Relaxation rate of a birth–death process with pairwise autocatalysis

A count n = 0, 1, 2, … rises by one at rate b(n) = 12 + 0.5n(n − 1) (inflow + pairwise autocatalysis) and falls by one at rate d(n) = n(n + 2) (recombination with an excess partner). Bound the generator's gap Δ, with no cut-off on n.

Bounds are rounded outwards (lower ones down, upper ones up), and the constant B in Hardy's inequality is rounded up. Percentages come from the printed bounds.

For any observable f, the differences f(n+1) − f(n) decay under a tridiagonal matrix whose row n is −d(n), a(n) = b(n) + d(n+1), −b(n+1). Constants drop out, so its lowest level is Δ. A positive trial vector with successive ratios v(n) gives Chen's Barta-type bound Δ ≥ inf κ(n), κ = a(n) − d(n)/v(n−1) − b(n+1)v(n).
With v = 1, κ = n + 3, and runs 3, 4, 5, 6, 7, 8, …. Its least value is at n = 0, so Δ ≥ 3.

From π(n+1)/π(n) = b(n)/d(n+1), the equilibrium π runs 0.045, 0.178, 0.267, 0.232, 0.145, 0.074, 0.034, 0.015, 0.0060, 0.0024, …, with median 3. Hardy's inequality gives Δ ≥ 1/(4B), where B is the largest product of a tail's probability and the resistance Σ1/(πb) between it and the median. From the unrounded π, the largest on each side are 0.223 × 0.755 for n ≤ 1 and 0.133 × 0.671 for n ≥ 5. So Δ ≥ 1/(4 × 0.169) ≥ 1.47.

To force κ ≥ x, take p(n) = b(n+1)v(n) from the pivots p(n) = a(n) − x − b(n)d(n)/p(n−1):
n | b | d | a | p at x = 5.6, rounded down | at 5.7, up
0 | 12 | 0 | 15 | 9.4 | 9.3
1 | 12 | 3 | 20 | 10.57 | 10.43
2 | 13 | 8 | 28 | 12.56 | 12.33
3 | 15 | 15 | 39 | 15.48 | 15.06
4 | 18 | 24 | 53 | 19.49 | 18.62
5 | 22 | 35 | 70 | 24.89 | 22.95
6 | 27 | 48 | 90 | 32.33 | 27.83
7 | 33 | 63 | 113 | 43.09 | 32.6
8 | 40 | 80 | 139 | – | 35.15
9 | 48 | 99 | 168 | – | 27.11
10 | 57 | 120 | 200 | – | −58
As p(7) ≥ b(8), continue with v = 1. Then κ(8 + j) − 5.6 ≥ j + 5.4 ≥ 0, so Δ ≥ 5.6. The pivot −58 shows that a finite block has a level at or below 5.7, so Δ ≤ 5.7.

The same two tests, with x optimized:
pivots kept | tail v | Δ ≥ | Δ ≤ | width over the best upper bound | seconds
3 | 1 | 4.44 | 8.79 | 77% | 0.02
5 | 1 | 5.27 | 6.68 | 25% | 0.02
8 | 1 | 5.636 | 5.82 | 3.2% | 0.02
10 | 1 | 5.6701 | 5.709 | 0.69% | 0.01
13 | 1 | 5.67718 | 5.6807 | 0.062% | 0.02
15 | 1 | 5.67763 | 5.67830 | 0.012% | 0.02
18 | 1 | 5.67772 | 5.67779 | 0.0012% | 0.01

So 5.67772 ≤ Δ ≤ 5.67779, a width of 0.0012% of the upper bound. Hardy reaches 26% of that bound, and v = 1 reaches 53%. The test function n has ⟨b⟩/Var n ≈ 15.7/2.64, about 1.05 times that bound (uncertified).